Ising star of four spins with a mode that stretches one bond

With Pauli matrices X, Y, Z, and no cut-off on the quanta, whose energy is the unit,
H = h + a†a + gV(a + a†), g = 1,
h = 0.5(X₁ + X₂ + X₃ + X₄) + 0.25(Z₁Z₂ + Z₁Z₃ + Z₁Z₄),
V = Z₁Z₄.
Enclose the lowest energy E.

Bounds are rounded outwards (lower ones down, upper ones up). Gaps come from the printed numbers.

h has the lowest level −2.095031. With |A|² = A†A, dropping |a + gV|² leaves h − V² ≥ −3.096, where
V² = 1.
The bound ignores the commutators
C = [h, V] = −i(Y₁Z₄ + Z₁Y₄),
D = [V, C] = −2(X₁ + X₄),
C†C = 2 + 2X₁X₄.

Eigenstates have ⟨[H, Va]⟩ = ⟨(C − V)a − gV²⟩ = 0. Adding cg times this and its adjoint turns the square into |a + g(1 − c)V − gcC|², and leaves h − g²[(1 + c²)V² − c(1 − c)D + c²C†C]. Its lowest level, a lower bound on E for any c, is at least −2.815 at c = 0.1, −2.745 at 0.15, −2.725 at 0.2, −2.754 at 0.25 and −2.833 at 0.3 (near the best of eleven values tried, 10 ms in all). For c = 0.2 the operator is
h − 1.04V² + 0.16D − 0.04C†C = −1.12 + 0.18(X₁ + X₄) + 0.5(X₂ + X₃) + 0.25(Z₁Z₂ + Z₁Z₃ + Z₁Z₄) − 0.08X₁X₄.

The adiabatic bound works with the coordinate q = (a + a†)/2 instead. The zero-point energy of an oscillator of frequency κ gives a†a ≥ (1 − κ²)q² − (1 − κ)/2, and what is left can be minimized at each q. The lowest level of h + 2qV is concave in q, so it lies above its chords, and its slope is at most 2 in size. At q = −1.2, −1, …, 1.2 it is at least −3.467, −3.108, −2.767, −2.459, −2.212, −2.075, −2.096, −2.265, −2.531, −2.85, −3.196, −3.559, −3.932. With κ = 0.25 the worst piece is −1.744 − 1.815q + 0.9375q² − 0.375, at q ≈ 0.968, so E ≥ −2.998. A finer and wider grid gives −2.997 at κ = 0.25, and a coherent state at q = 0.9 gives E ≤ −2.565.

Ritz gives −2.434 with 1 quantum, −2.558 with 2, −2.6262 with 4 and −2.6315274 with 8. From below, E ≥ x if every 16×16 pivot Fₙ = h + n − x − (n + 1)g²VFₙ₊₁⁻¹V is positive, where a completed square shows Fₙ ≥ n/2 for large n. With that and Ritz at 19 quanta, E is in [−2.6315302, −2.6315301] (50 ms). Relative to the shift from h's level (≈ 0.536) the gaps are 87% (square), 17% (commutator) and 68% (adiabatic).

uncertified means | h | D | C†C
lowest level at c = 0 | −2.10 | 3.75 | 3.87
at c = 0.2 | −2.02 | 3.05 | 3.77
Ritz state, with ⟨a†a⟩ ≈ 0.64 | −1.81 | 2.09 | 3.76

As g varies, with the lower bounds on the left:
g | square | commutator (c) | adiabatic (κ) | E | coherent state
0.25 | −2.158 | −2.133 (0.2) | −2.191 (0.88) | [−2.120, −2.119] | −2.099
0.5 | −2.346 | −2.245 (0.2) | −2.357 (0.65) | [−2.198, −2.197] | −2.124
0.75 | −2.658 | −2.437 (0.2) | −2.614 (0.45) | [−2.352, −2.351] | −2.246
1 | −3.096 | −2.725 (0.2) | −2.997 (0.25) | [−2.632, −2.631] | −2.565
1.5 | −4.346 | −3.779 (0.1) | −4.185 (0.1) | [−3.725, −3.724] | −3.711
2 | −6.096 | −5.499 (0.05) | −5.908 (0.05) | [−5.427, −5.426] | −5.422